Casimir bounds for spins 1/2 on a polyhedron of 8 triangles and 3 quadrilaterals

All 9 sites have spin s = 1/2. H = Σ J Sᵢ·Sⱼ over 18 bonds:
J = 1 on the path 1–2–…–9, 1–5, 1–6, 2–6, 2–9, 3–5, 3–9, 4–8, 5–8, 6–8, 7–9
Bound E₀, the lowest of its 512 energies, by splitting H into solvable pieces.

Bounds are rounded outwards (lower ones down, upper ones up). Gaps, the slack and its shares come from the printed numbers.

If H is a sum of pieces, E₀ is at least the sum of their lowest eigenvalues. S(A) sums the spins on the sites A, so S(A)² = Σ s(s+1) + 2Σ Sᵢ·Sⱼ. Two such spins of sizes a and b, coupled to c (written a ⊗ b → c), have S(A)·S(B) = [c(c+1) − a(a+1) − b(b+1)]/2. Images are under the 3 symmetries generated by (1 4 7)(2 3 9)(5 8 6).

Minimizing each bond, E₀ ≥ −18×(1/2)×(1/2 + 1) = −13.5. That would need S₅·S(1,3,4,6,8) = −5×0.75 = −3.75, below its minimum −1.75.

A star is a site with some of its neighbours. A linear program shares the couplings among stars:
  0.5 S₅·S(1,3,4,6,8) ≥ −0.5×(1/2)×(5/2 + 1) = −0.875; likewise S₆·S(1,2,5,7,8) and S₈·S(4,5,6,7,9)
  0.5 S₂·S(1,3,6,9) ≥ −0.5×(1/2)×(2 + 1) = −0.75; likewise S₃·S(2,4,5,9) and S₉·S(2,3,7,8)
  0.5 S₁·S(2,5,6) ≥ −0.5×(1/2)×(3/2 + 1) = −0.625; likewise S₄·S(3,5,8) and S₇·S(6,8,9)
Pairs in several pieces get their full J: 2×0.5 = 1 on 1–2, 1–5, 1–6, 2–3, 2–6, 5–6 (and pairs equivalent by symmetry). So E₀ ≥ −3×0.875 − 3×0.75 − 3×0.625 = −6.75. No weights do better: ⟨Sᵢ·Sⱼ⟩ = −0.25 on 1–2, 1–6, 2–6, 3–4, 3–5, 4–5, 5–6, 5–8, 6–8, 7–8, 7–9, 8–9; −0.75 on 1–5, 4–8, 6–7; −0.5 on 2–3, 2–9, 3–9 obeys all such inequalities at this energy. But it makes S(2,3,9)² = 2.25 + 2×(−3×0.5) = −0.75, below its minimum 0.75.

Adding triangles:
  (1/3) S₅·S(1,3,6,8) ≥ −(1/3)×(1/2)×(2 + 1) = −1/2; likewise S₆·S(2,5,7,8) and S₈·S(4,5,6,9)
  (1/3) S₁·S(2,5) ≥ −(1/3)×(1/2)×(1 + 1) = −1/3; likewise S₄·S(3,8) and S₇·S(6,9)
  (1/3) S(1,2,6)² ≥ (1/3)×(1/2)×(3/2) = 1/4; likewise S(3,4,5)² and S(7,8,9)²
  (1/6) S(1,5,6)² ≥ (1/6)×(1/2)×(3/2) = 1/8; likewise S(4,5,8)² and S(6,7,8)²
  (1/2) S(2,3,9)² ≥ (1/2)×(1/2)×(3/2) = 3/8
Pairs in several pieces get their full J: 2/3 + 1/3 = 1 on 1–2, 1–6, 2–6; 3×1/3 = 1 on 1–5, 5–6 (and pairs equivalent by symmetry). Subtract the squares' s(s+1) terms, 6×(3/4) = 9/2. So E₀ ≥ −3×1/2 − 3×1/3 + 3×1/4 + 3×1/8 + 3/8 − 9/2 = −11/2. Bicliques such as S(2,5)·S(1,3,6) gain nothing.

S(A)², S(B)² and S(A)·S(B) commute, so mixed pieces are solvable too, bonded or not:
  (13/99) S(1,2,6)·S(3,4,5,7,8,9) + (25/198) S(1,2,6)² + (13/198) S(3,4,5,7,8,9)² is least at 1/2 ⊗ 1 → 1/2: (13/99)×(−1) + (25/198)×(3/4) + (13/198)×2 = 25/264 [3 images]
  (5/22) S₅·S(1,3,4,6,8) + (5/132) S(1,3,4,6,8)² is least at 1/2 ⊗ 3/2 → 1: (5/22)×(−5/4) + (5/132)×(15/4) = −25/176 [3 images]
  −(3/11) S₁·S(3,4,8,9) + (3/44) S(3,4,8,9)² is least at 1/2 ⊗ 1 → 3/2: −(3/11)×(1/2) + (3/44)×2 = 0 [3 images]
  (4/33) S₂·S(1,3,6,9) + (1/66) S(1,3,6,9)² is least at 1/2 ⊗ 2 → 3/2: (4/33)×(−3/2) + (1/66)×6 = −1/11 [3 images]
  −(5/33) S₂·S(4,5,7,8) + (5/132) S(4,5,7,8)² is least at 1/2 ⊗ 1 → 3/2: −(5/33)×(1/2) + (5/132)×2 = 0 [3 images]
  −(3/11) S₁·S(3,4,8) + (1/22) S(3,4,8)² is least at 1/2 ⊗ 3/2 → 2: −(3/11)×(3/4) + (1/22)×(15/4) = −3/88 [3 images]
  −(5/66) S₅·S(2,7,9) + (1/33) S(2,7,9)² is least at 1/2 ⊗ 1/2 → 1: −(5/66)×(1/4) + (1/33)×(3/4) = 1/264 [3 images]
  −(3/11) S₅·S(2,9) + (3/44) S(2,9)² is least at 1/2 ⊗ 1 → 3/2: −(3/11)×(1/2) + (3/44)×2 = 0 [3 images]
  −(5/22) S₂·S₅ ≥ −(5/22)×(1/2)×(1/2) = −5/88; likewise S₃·S₈ and S₆·S₉
Pairs in several pieces get their full J: 25/99 + 3/22 + 2×13/99 + 4/33 + 1/11 + 5/66 + 2/33 = 1 on 1–2; 3/22 + 3×13/99 + 5/66 + 2/33 + 1/33 − 5/33 − 2×3/11 = 0 on 1–3; 3×13/99 + 2×5/66 − 2×3/11 = 0 on 1–4; 5/22 + 3/22 + 3×13/99 + 1/11 + 2×5/66 = 1 on 1–5; 25/99 + 5/22 + 2×13/99 + 3×5/66 + 1/33 = 1 on 1–6; 3×13/99 + 3×5/66 − 5/66 − 2×3/11 = 0 on 1–8; 3×13/99 + 1/33 − 5/33 − 3/11 = 0 on 1–9; 2×3/22 + 3×13/99 + 2×4/33 + 2/33 + 1/33 = 1 on 2–3; 3/22 + 3×13/99 + 1/11 + 5/66 + 1/33 − 5/66 − 5/33 − 5/22 − 3/11 = 0 on 2–5; 25/99 + 5/22 + 3/22 + 2×13/99 + 4/33 = 1 on 2–6; 3×13/99 + 5/66 + 1/33 − 5/66 − 5/33 − 3/11 = 0 on 2–8; 2×5/22 + 3×13/99 + 2×5/66 = 1 on 5–6 (and pairs equivalent by symmetry). Subtract the squares' s(s+1) terms, (239/44)×(3/4) = 717/176. So E₀ ≥ 3×25/264 − 3×25/176 − 3×1/11 − 3×3/88 + 3×1/264 − 3×5/88 − 717/176 = −19/4.

Any state's mean energy bounds E₀ from above. A collinear state with 2, 4, 5, 7 down frustrates 1–6, 3–9, 4–5, 6–8, 8–9 and gives −13×0.25 + 5×0.25 = −2. In a coupled state Sᵢ acts as gᵢS(A) (projection theorem), with g = 1 at first. Joining A to B adds the energy K times the product S(A)·S(B), where K = Σ J gᵢgⱼ over the bonds between them:
  Align S(2,5) to 1: g = 1/2.
  Align S(3,8) to 1: g = 1/2.
  Align S(4,9) to 1: g = 1/2.
  S(3,8) with S(4,9), 1 ⊗ 1 → 0: product (0 − 2 − 2)/2 = −2, K = 4×1×(1/2)×(1/2) = 1, energy −2.
  S₁ with S(2,5), 1/2 ⊗ 1 → 1/2: product (0.75 − 0.75 − 2)/2 = −1, K = 2×1×(1/2) = 1, energy −1; g scales by (0.75 − 1)/0.75 = −1/3 and 4/3.
  S(1,2,5) with S₇, 1/2 ⊗ 1/2 → 1: product (2 − 0.75 − 0.75)/2 = 0.25, K = 0, energy 0; g scales by 1/2 and 1/2.
  S(1,2,5,7) with S₆, 1 ⊗ 1/2 → 1/2: product (0.75 − 2 − 0.75)/2 = −1, K = 1×(−1/6) + 2×1×(1/3) + 1×(1/2) = 1, energy −1.
So E₀ ≤ −2 − 2×1 = −4, with S = 1/2 carried by S(1,2,5,6,7).

method | certified E₀ | relative gap to −4.2523
18 bonds | ≥ −13.5000 | 217%
+ 123 stars | ≥ −6.7500 | 59%
+ 8 triangles | ≥ −5.5000 | 29%
+ 15 bicliques | ≥ −5.5000 | 29%
27 pieces as above | ≥ −4.7500 | 12%
best mixed pieces found (0.1 s) | ≥ −4.6979 | 10%
SDP, ⟨O†O⟩ ≥ 0 for O linear in the spins (12 moments, <0.1 s) | ≥ −7.4208 | 75%
SDP, O quadratic (138 moments, <0.1 s) | ≥ −4.5478 | 6.9%
collinear | ≤ −2.0000 | 53%
coupled | ≤ −4.0000 | 5.9%
diagonalization (blocks ≤ 48, <0.1 s) | −4.2524 to −4.2523 | 0

Uncertified ⟨Sᵢ·Sⱼ⟩, averaged over images, in one of the degenerate ground states (coupled state in brackets): −0.358 (−0.333) on 1–2, −0.471 (−0.500) on 1–5, 0.063 (0.056) on 1–6, −0.185 (−0.167) on 2–3, −0.301 (−0.278) on 2–6, −0.166 (−0.111) on 5–6. The last split's slack, −4.2523 + 4.75 = 0.4977, divides among its pieces by how far their means in that state (from unrounded correlations) exceed their minima:
piece | mean | minimum | share with images
−(3/11) S₁·S(3,4,8,9) + (3/44) S(3,4,8,9)² | 0.0225 | 0 | 14%
−(5/33) S₂·S(4,5,7,8) + (5/132) S(4,5,7,8)² | 0.0213 | 0 | 13%
−(3/11) S₅·S(2,9) + (3/44) S(2,9)² | 0.0197 | 0 | 12%
(4/33) S₂·S(1,3,6,9) + (1/66) S(1,3,6,9)² | −0.0714 | −1/11 | 12%
−(5/66) S₅·S(2,7,9) + (1/33) S(2,7,9)² | 0.023 | 1/264 | 12%
−(3/11) S₁·S(3,4,8) + (1/22) S(3,4,8)² | −0.015 | −3/88 | 12%
(13/99) S(1,2,6)·S(3,4,5,7,8,9) + (25/198) S(1,2,6)² + (13/198) S(3,4,5,7,8,9)² | 0.1134 | 25/264 | 11%
(5/22) S₅·S(1,3,4,6,8) + (5/132) S(1,3,4,6,8)² | −0.125 | −25/176 | 10%
−(5/22) S₂·S₅ | −0.0481 | −5/88 | 5%
Rounding makes the shares total 101%.

Diagonalization finds S = 1/2 for the ground state. It puts other total spins, led by 3/2, above −3.4448, so at least 0.8075 higher.